Lowest level of a polyomino of 13 squares with repulsive and attractive walls

· · A B C · ·
D E F G H I J
K · L M · · ·

In the union of these 13 unit squares, a particle has the energy ∫|∇ψ|² + ∮αψ², so that ∂ψ/∂n + αψ = 0 on the boundary. Here α = −1.5 along the right of C; and α = 5 on every other wall. Bound the lowest eigenvalue λ, in the continuum, and decide its sign. Also bound s = ∫ψ² over the wall with α = −1.5, for the normalized ground state.

Bounds are rounded outwards (lower ones down, upper ones up). Gaps and the bounds on s come from the printed numbers.

A constant ψ gives λ ≤ (5×21 − 1.5×1)/13 = 207/26. Along a straight run of squares, the energy per unit probability is at least the lowest level of an interval with the same length and end coefficients.

direction | runs | length | α at the ends | level ≥
along x | ABC | 3 | −1.5, 5 | −2.250
along x | DEFGHIJ | 7 | 5, 5 | 0.180
along x | K | 1 | 5, 5 | 5.218
along x | LM | 2 | 5, 5 | 1.726
along y | AFL, BGM | 3 | 5, 5 | 0.856
along y | CH, DK | 2 | 5, 5 | 1.726
along y | E, I, J | 1 | 5, 5 | 5.218

No square's two runs are cheaper than A's, so slicing gives λ ≥ −1.394.

From above, try a piecewise bilinear ψ with these corner values:

 ·  ·  1  4  4  6  ·  ·
 0  0  5 19 20  9 −1  0
 0  0  5 17  7  2  0  0
 0  0  1  3  0  ·  ·  ·

Summed over A to M, ∫|∇ψ|² = (1096 + 1444 + 832 + 0 + 150 + 1024 + 580 + 1020 + 334 + 4 + 0 + 880 + 964)/6 = 1388 and ∫ψ² = (2410 + 5692 + 3796 + 0 + 300 + 5272 + 9190 + 3750 + 376 + 4 + 0 + 1936 + 2110)/36 = 2903/3. The integral of ψ² is 57 where α = −1.5 and 473/3 where α = 5. So λ ≤ 12545/5806 ≤ 2.161.

Hersch's method gives each shared edge its own number p, and adds p∫ψ² over that edge to the energy on one side and −p∫ψ² on the other, which changes nothing in total. Each square then separates into intervals with these Robin coefficients at their ends (α at walls), and λ is at least the lowest square's level. The table gives each interval's two coefficients and its ground state, with rounded constants and coordinates measured within the square, and adds up the exact levels, each rounded down.

square | x ends: ground state | y ends: ground state | level ≥
A | (5, −0.8): sin(0.288x + 0.058) | (−0.4, 5): sin(0.992(1−y) + 0.20) | 0.083 + 0.983 = 1.066
B | (0.8, −0.7): sinh(0.668x + 1.2) | (−0.2, 5): sin(1.17(1−y) + 0.23) | −0.446 + 1.372 = 0.926
C | (0.7, −1.5): cosh(1.55x + 0.49) | (1.2, 5): sin(1.81(1−y) + 0.35) | −2.409 + 3.273 = 0.864
D | (5, −1.8): sinh(1.75x + 0.37) | (2.1, 5): sin(2.00(1−y) + 0.38) | −3.057 + 4.000 = 0.943
E | (1.8, −2): cosh(2.00x + 1.5) | (5, 5): sin(2.28y + 0.43) | −4.016 + 5.218 = 1.202
F | (2, −0.7): sinh(0.264x + 0.13) | (0.7, 0.4): cos(0.995y − 0.61) | −0.070 + 0.990 = 0.920
G | (0.7, −0.6): sinh(0.557x + 1.1) | (1.4, 0.2): cos(1.09y − 0.91) | −0.310 + 1.189 = 0.879
H | (0.6, 2): cos(1.38x − 0.41) | (5, −1.2): sinh(1.00y + 0.20) | 1.899 − 1.005 = 0.894
I | (−2, 2.1): sinh(2.00(1−x) + 1.8) | (5, 5): sin(2.28y + 0.43) | −3.993 + 5.218 = 1.225
J | (−2.1, 5): sinh(2.07(1−x) + 0.44) | (5, 5): sin(2.28y + 0.43) | −4.296 + 5.218 = 0.922
K | (5, 5): sin(2.28x + 0.43) | (5, −2.1): sinh(2.07y + 0.44) | 5.218 − 4.296 = 0.922
L | (5, −0.6): sin(0.745x + 0.15) | (5, −0.7): sin(0.570y + 0.11) | 0.554 + 0.324 = 0.878
M | (0.6, 5): sin(1.61(1−x) + 0.31) | (5, −1.4): sinh(1.28y + 0.26) | 2.606 − 1.630 = 0.976

Hence λ ≥ 0.864, set by C. Subdividing tightens this. Each row below uses the optimal p on its grid for the lower bound, and Rayleigh–Ritz with piecewise biquadratic functions for the upper one. The best trial state's kinetic energy is 2.38. Graded parts grow as 1:3:5:… from both ends.

parts per side | numbers p | functions | lower | upper | gap/kinetic energy | time
1 | 15 | 75 | 0.888 | 1.458 | 24% | 10 ms
2 equal | 82 | 253 | 1.087 | 1.366 | 12% | 20 ms
4 graded | 372 | 921 | 1.234 | 1.312 | 3.3% | 40 ms
8 graded | 1576 | 3505 | 1.281 | 1.302 | 0.88% | 0.2 s
16 graded | 6480 | 13665 | 1.2948 | 1.3002 | 0.23% | 0.7 s

The attraction is too weak to pull λ below zero, which the printed certificate is the first to prove.

If α = −1.5 is changed to β, the old ground state shows that the new level is at most 1.3002 + (β + 1.5)s.

β | lower | upper | hence
−2.25 | −0.486 | −0.467 | s ≤ 2.39
−1.65 | 1.075 | 1.087 | s ≤ 1.51
−1.35 | 1.4473 | 1.4545 | s ≥ 0.980
−0.75 | 1.7304 | 1.7333 | s ≥ 0.573

The best biquadratic trial state has s = 1.21.